Temple and Lehmann bounds for a power-law potential in the p wave

In the continuum in three dimensions, H = −∇² + V(r) (ħ = 1, mass ½), with V(r) = r^(1/3). Bound the lowest level E with ℓ = 1, using N-term polynomials in r times r² e^(−0.5r) or in r² times r² e^(−0.05r²) as reduced radial functions. Errors are relative to the kinetic energy.

Bounds are rounded outwards (lower ones down, upper ones up), and Temple's parameter ρ is rounded down. Errors and the gap come from the printed numbers.

Temple's bound, E ≥ ⟨H⟩ − σ²/(ρ − ⟨H⟩) with σ² = ⟨H²⟩ − ⟨H⟩², follows from (H − E)(H − ρ) ≥ 0. It needs a ρ above ⟨H⟩ and no higher than the rest of this sector's spectrum. Interval arithmetic shows V + 2/r² ≥ 2.4353 + 0.02176044/sinh²(0.13r) − 1.06389725 sech²(0.13r). That Pöschl–Teller potential, a constant plus α²s(s − 1)/sinh²(αr) − α²b(b + 1) sech²(αr) with α = 0.13, s = 1.74 and b = 7.45, adds −α²(b − s − 2n)² to that constant for n nodes. It therefore has its second level at 2.4353 − (0.13·3.71)² ≈ 2.2027, so take ρ = 2.2. For reference, node counting gives 1.90488667 < E < 1.90488668, with a kinetic energy near 0.272. The tables give the N-term Ritz upper bound, that state's variance and Temple bound, and Lehmann's lower bound. Brackets give errors from the middle of the node count's interval.

For u = r² e^(−0.5r), Hu/u = 2/r − 0.25 + r^(1/3). ⟨1/r⟩ = 1/4 = 0.25 and ⟨r^(1/3)⟩ ≈ 1.6720398, so ⟨H⟩ ≈ 1.9220398. The square is 4/r² − 1/r + 4/r^(2/3) + 0.0625 − 0.5r^(1/3) + r^(2/3), so ⟨H²⟩ ≈ 0.3333333 − 0.2500000 + 1.5434214 + 0.0625000 − 0.8360199 + 2.8605509 ≈ 3.713786 and σ² ≈ 0.019549. Temple subtracts 0.019549/0.27796 ≈ 0.07033.
With u normalized and ru added, the matrices of 1, H and H² are S ≈ [[1, 5], [5, 30]], H ≈ [[1.92204, 9.66755], [9.66755, 59.9778]] and G ≈ [[3.71379, 18.7136], [18.7136, 120.664]]. From the unrounded entries, Ritz's equation is λ² − 4.19271λ + 4.36365 ≈ 0. Lehmann's bound, the best Temple bound in the span, is the root below ρ of det(G − ρH − λ(H − ρS)), here λ² − 5.63210λ + 7.07589 ≈ 0.
N | Ritz | its σ² | its Temple bound | Lehmann
1 | 1.9221 (6.3%) | 0.0195 | 1.851 (20%) | 1.851 (20%)
2 | 1.921 (5.9%) | 0.0257 | 1.828 (28%) | 1.891 (5.1%)
3 | 1.9094 (1.7%) | 0.00510 | 1.891 (5.1%) | 1.9035 (0.51%)
4 | 1.90520 (0.12%) | 0.000457 | 1.9036 (0.47%) | 1.90428 (0.22%)
6 | 1.904977 (0.033%) | 0.000318 | 1.90389 (0.37%) | 1.90462 (0.098%)
8 | 1.9048878 (0.00041%) | 4.81×10⁻⁶ | 1.904871 (0.0058%) | 1.9048778 (0.0033%)
At N = 8 (50 ms), the Ritz state's innermost 1% of probability carries 70% of σ², and its outermost 1% carries 16%. The node count's ρ = 2.216 would take Lehmann's bound to 1.9048808 (0.0022%).

For u = r² e^(−0.05r²), Hu/u = 0.5 + r^(1/3) − 0.01r². ⟨r^(1/3)⟩ ≈ 1.6612862 and ⟨r²⟩ = 25, so ⟨H⟩ ≈ 1.9112862. The square is 0.25 + r^(1/3) + r^(2/3) − 0.01r² − 0.02r^(7/3) + 0.0001r⁴, so ⟨H²⟩ ≈ 0.250000 + 1.661286 + 2.794920 − 0.250000 − 0.886019 + 0.087500 ≈ 3.657687 and σ² ≈ 0.004672. Temple subtracts 0.004672/0.2887 ≈ 0.01618.
Adding r²u gives S ≈ [[1, 25], [25, 875]], H ≈ [[1.91129, 48.051], [48.051, 1768.12]] and G ≈ [[3.65769, 92.548], [92.548, 3598.92]]. From the unrounded entries, Ritz's equation is λ² − 4.1517835λ + 4.2819425 ≈ 0. Lehmann's is λ² − 4.380665λ + 4.710406 ≈ 0.
N | Ritz | its σ² | its Temple bound | Lehmann
1 | 1.9113 (2.4%) | 0.00467 | 1.8951 (3.6%) | 1.8951 (3.6%)
2 | 1.910411 (2.0%) | 0.004464 | 1.8949 (3.7%) | 1.8951 (3.6%)
3 | 1.9060 (0.41%) | 0.00159 | 1.9005 (1.6%) | 1.9020 (1.1%)
4 | 1.90552 (0.23%) | 0.00110 | 1.9017 (1.2%) | 1.9022 (0.99%)
6 | 1.90504 (0.056%) | 0.000406 | 1.9036 (0.47%) | 1.9037 (0.44%)
8 | 1.904937 (0.019%) | 0.000190 | 1.90429 (0.22%) | 1.90433 (0.20%)
At N = 8 (80 ms), the Ritz state's innermost 1% of probability carries 53% of σ², and its outermost 1% carries 8%.

With ρ = 2.2, the tables give at best 1.9048778 ≤ E ≤ 1.9048878, a gap of 0.0037%.